Heat-bath dynamics of sequences of 5 letters with forbidden neighbours

Each site of an infinite chain holds one of a, b, c, d, e. There may be no string be, cd, ce, dc, dd, de, eb, ec, ed or ee. All allowed configurations have equal weight. At rate 1 each site is redrawn given all the others. Bound the generator's gap Δ in equilibrium.

All bounds are rounded outwards (lower ones down, upper ones up). The percentage width comes from the printed bounds, as does the percentage after “at least”, which is rounded down.

Minus the generator is H = Σhᵢ, with projectors hᵢ = 1 − (conditional average over site i). In each context, with a dot for that site, the odds of a:b:c:d:e are
1:1:1:1:1 in a·a
1:1:1:1:0 in a·b b·a b·b
1:1:1:0:0 in a·c b·c c·a c·b c·c
1:1:0:0:0 in a·d b·d c·d d·a d·b d·c d·d
Elsewhere its value is forced.
The moves connect all fillings of 2 or more sites, so only constants are invariant.

Path coupling gives Δ ≥ κ if a one-site difference between two copies always heals faster, by κ, than it spreads. The same update rule extends to forbidden configurations, so the copies may pass through those. The difference heals at rate 1, and spreads at the total variation by which it shifts a neighbour's law. When the site beyond is a, b, c, d, e, that is:
difference | either side | worst total
a/b | 1/5, 0, 0, 0, 0 | 2/5
a/c | 2/5, 1/4, 0, 0, 0 | 4/5
a/d | 3/5, 1/2, 1/3, 0, 0 | 6/5
a/e | 4/5, 3/4, 2/3, 1/2, 0 | 8/5
b/c | 1/4, 1/4, 0, 0, 0 | 1/2
b/d | 1/2, 1/2, 1/3, 0, 0 | 1
b/e | 3/4, 3/4, 2/3, 1/2, 0 | 3/2
c/d | 1/3, 1/3, 1/3, 0, 0 | 2/3
c/e | 2/3, 2/3, 2/3, 1/2, 0 | 4/3
d/e | 1/2, 1/2, 1/2, 1/2, 0 | 1
So κ = 1 − 8/5 = −3/5, which fails.

H² is H plus anticommutators, and only nearby ones can be negative. They obey {hᵢ,hⱼ} ≥ −c(hᵢ + hⱼ), with c the largest canonical correlation below 1 between the two sites, given the rest. The leading cases, one for each nonzero value:
context | joint weights | c²
a··a | [[1,1,1,1,1], [1,1,1,1,0], [1,1,1,0,0], [1,1,0,0,0], [1,0,0,0,0]] | (25x − 1)(16x − 1)(9x − 1)(4x − 1) = 0, x = 1/4
a··b | [[1,1,1,1,0], [1,1,1,1,0], [1,1,1,0,0], [1,1,0,0,0], [1,0,0,0,0]] | 1440x³ − 472x² + 41x − 1 = 0, x = 0.206
a··c | [[1,1,1,0,0], [1,1,1,0,0], [1,1,1,0,0], [1,1,0,0,0], [1,0,0,0,0]] | 120x² − 25x + 1 = 0, x = (25 + √145)/240
a··d | [[1,1,0,0,0], [1,1,0,0,0], [1,1,0,0,0], [1,1,0,0,0], [1,0,0,0,0]] | 1/10
b··b | [[1,1,1,1,0], [1,1,1,1,0], [1,1,1,0,0], [1,1,0,0,0], [0,0,0,0,0]] | 144x² − 28x + 1 = 0, x = (7 + √13)/72
b··c | [[1,1,1,0,0], [1,1,1,0,0], [1,1,1,0,0], [1,1,0,0,0], [0,0,0,0,0]] | 1/12
So c ≤ 1/2: H² ≥ (1 − 2c)H just fails.

The transfer matrix on a, b, c, d, e is [[1,1,1,1,1], [1,1,1,1,0], [1,1,1,0,0], [1,1,0,0,0], [1,0,0,0,0]]. From x⁵ − 3x⁴ − 3x³ + 4x² + x − 1 = 0 its top eigenvalue is 3.513, with eigenvector (1, 0.9190, 0.7635, 0.5462, 0.2846). Unrounded, these give P(aa) = 0.101, P(ab) = 0.0932, P(ac) = 0.0774, P(ad) = 0.0554, P(ae) = 0.0289, P(ba) = 0.0932, P(bb) = 0.0856, P(bc) = 0.0712, P(bd) = 0.0509, P(ca) = 0.0774, P(cb) = 0.0712, P(cc) = 0.0591, P(da) = 0.0554, P(db) = 0.0509, P(ea) = 0.0289, which add up to 1 before rounding.

Upper bounds. A test function Σₓe^(ikx)uₓ gives Δ ≤ f/S, its Dirichlet form over its variance, per site. Below, [w] is 1 where the string w occurs and 0 elsewhere. For u = [a] − [e] at k = π, f sums probability × rate × |change|² over one direction of each move that contributes: (e→a) 0.0289 × 1/5 × 4; (e→b) 0.0289 × 1/5 × 1; (e→c) 0.0289 × 1/5 × 1; (e→d) 0.0289 × 1/5 × 1; a(b→a)a 0.0289 × 1/5 × 1; a(b→a)b 0.0265 × 1/4 × 1; a(b→a)c 0.0220 × 1/3 × 1; a(b→a)d 0.0158 × 1/2 × 1; a(c→a)a 0.0289 × 1/5 × 1; a(c→a)b 0.0265 × 1/4 × 1; a(c→a)c 0.0220 × 1/3 × 1; a(d→a)a 0.0289 × 1/5 × 1; a(d→a)b 0.0265 × 1/4 × 1; b(b→a)a 0.0265 × 1/4 × 1; b(b→a)b 0.0244 × 1/4 × 1; b(b→a)c 0.0203 × 1/3 × 1; b(b→a)d 0.0145 × 1/2 × 1; b(c→a)a 0.0265 × 1/4 × 1; b(c→a)b 0.0244 × 1/4 × 1; b(c→a)c 0.0203 × 1/3 × 1; b(d→a) 0.0509 × 1/4 × 1; c(b→a)a 0.0220 × 1/3 × 1; c(b→a)b 0.0203 × 1/3 × 1; c(b→a)c 0.0168 × 1/3 × 1; c(b→a)d 0.0120 × 1/2 × 1; c(c→a) 0.0591 × 1/3 × 1; d(b→a) 0.0509 × 1/2 × 1. S is the Fourier sum of the covariances at all distances, and both come from unrounded values. The best few distinct bounds from each length of string, with k the best multiple of π/2 or π/3 for each u:
u | mean | covariance at distance 0, 1, … | k | S | f | Δ ≤
[a] | 0.356 | 0.229, −0.0255, 0.0174 | π | 0.327 | 0.195 | 0.597
[d] | 0.106 | 0.0950, −0.0113, 0.00592 | π | 0.134 | 0.0812 | 0.606
[a] − [d] | 0.250 | 0.400, −0.0719, 0.0360 | π | 0.648 | 0.327 | 0.505
[a] − [e] | 0.327 | 0.278, −0.0635, 0.0230 | π | 0.472 | 0.230 | 0.488
[ad] | 0.0554 | 0.0523, −0.00307, 0.00142 | π | 0.0629 | 0.0684 | 1.09
[ae] | 0.0289 | 0.0280, −0.000833, 0.00151 | π | 0.03335 | 0.02309 | 0.693
Optimizing u on 2, 3, 4 sites (10, 40, 135 parameters, 0.05 s) gives Δ ≤ 0.366, 0.353, 0.353 at k = π.

Lower bounds. Let εₘ be the least nonzero level of m consecutive terms with the worst fixed boundary. Terms more than 1 apart commute, so their products are ≥ 0, and ‖h‖ ≤ 1. Squaring the block and adding its translates, as Knabe did, then gives Δ ≥ (mεₘ − 1)/(m − 1). Gosset and Mozgunov's weights j(m + 1 − j) on the terms give (25/21)(ε₄ − 1/5) at m = 4. A semidefinite program also finds a γ for which H² − γH splits into positive m-term pieces and positive distant products, so Δ ≥ γ.
m | largest matrix | εₘ ≥ | that boundary | Knabe | Gosset–Mozgunov | unknowns in the program | γ | seconds
2 | 15 | 1/2 | a…a | none | none | 50 | 0.133 | 0.08
3 | 55 | 0.4342 | a…a | 0.1513 | 0.186 | 847 | 0.335 | 0.5
4 | 190 | 0.4121 | a…a | 0.216 | 0.2525 | – | not run | 0.09

So 0.335 ≤ Δ ≤ 0.353, a width of 5.1% of the upper bound. The level ε₄ exceeds Δ by at least 16%.